Inner projections for two particles on a sphere, with softened dipolar repulsion

Two spin-½ fermions on the surface of a sphere in ℝ³ have H = −½(∇₁² + ∇₂²) + V, with V = 20/(1 + r³) along the chord r, for unit radius. E is the lowest level of symmetry ¹S, whose states are functions of r alone.

Bounds are rounded outwards (lower ones down, upper ones up). Gaps come from the printed numbers.

Write the state as f(r) times the free state with orbital momenta 0 and 0. On f, H = K + V, and means ⟨…⟩ have the weight r on [0, 2]. Here Krᵏ = ¼k(k + 2) rᵏ − k² rᵏ⁻², so Kr² = −4 + 2r² and Kr³ = −9r + (15/4)r³. Its levels are 0, 2, 6, 12, … ⟨Krᵏ⟩ = 0 and ⟨r⟩ = 4/3 give ⟨r²⟩ = 2, ⟨r³⟩ = 16/5, ⟨r⁴⟩ = 16/3, ⟨r⁵⟩ = 64/7, ⟨r⁶⟩ = 16, ⟨r⁷⟩ = 256/9, ⟨r⁸⟩ = 256/5 and ⟨r⁹⟩ = 1024/11.

Schwarz's inequality gives V ≥ |g⟩⟨g|/⟨g²/V⟩ for any g. Choosing g = (K − ε)f makes this weaker repulsion solvable: it lifts as many of K's levels above ε as the quadratic form G = ⟨fg⟩ + ⟨g²/V⟩ has negative directions. Try f = 1, with Kf = 0 and 1/V = (1 + r³)/20:
⟨(1 + r³)f²⟩ = ⟨1 + r³⟩ = 1 + 16/5 = 21/5.
So G = (21/100)ε² − ε, negative from 0 to 4.762. K's next level is 2, so this proves only E ≥ 2.

At ε = 3.938, two levels must be lifted:
f = 1 − 0.22r² − 0.072r³
g = −3.058 + 0.648r + 0.42636r² + 0.013536r³
⟨fg⟩ ≈ −0.7767
⟨g²/V⟩ ≈ 0.2473;
f = 1 − 3.7r² + 6.4r³
g = 10.862 − 57.6r + 7.1706r² − 1.2032r³
⟨fg⟩ ≈ ⟨10.862 − 57.6r − 33.0188r² + 281.4336r³ − 395.1712r⁴ + 50.34368r⁵ − 7.70048r⁶⟩ ≈ −1001.89
⟨g²/V⟩ ≈ ⟨5.899152 − 62.56512r + 173.6767r² − 36.71042r³ − 53.06381r⁴ + 172.8139r⁵ − 42.53719r⁶ + 9.501307r⁷ − 0.8627666r⁸ + 0.07238451r⁹⟩ ≈ 1001.59.
G ≈ [[−0.5294, 0.00890], [0.00890, −0.30]] is negative definite, so E ≥ 3.938. Bazley's projection on 1, 2, 4, 8 and 16 of K's eigenfunctions gives 2.000, 3.895, 3.9406728, 3.940681726 and 3.940681769.

Building f from the first n of 1, r², r³, …, with Rayleigh–Ritz in the same, encloses E. Gaps are relative to V's shift of this level, about 3.94.
n | lower | upper | gap | time
2 | 3.89 | 4.08 | 4.8% | 10 ms
3 | 3.9389 | 3.9424 | 0.089% | 20 ms
4 | 3.94052 | 3.94076 | 0.0061% | 10 ms
6 | 3.9406798 | 3.9406822 | 6.1×10⁻⁵% | 30 ms
8 | 3.940681747 | 3.940681772 | 6.3×10⁻⁷% | 40 ms
So, with Bazley's lower bound, 3.940681769 ≤ E ≤ 3.940681772.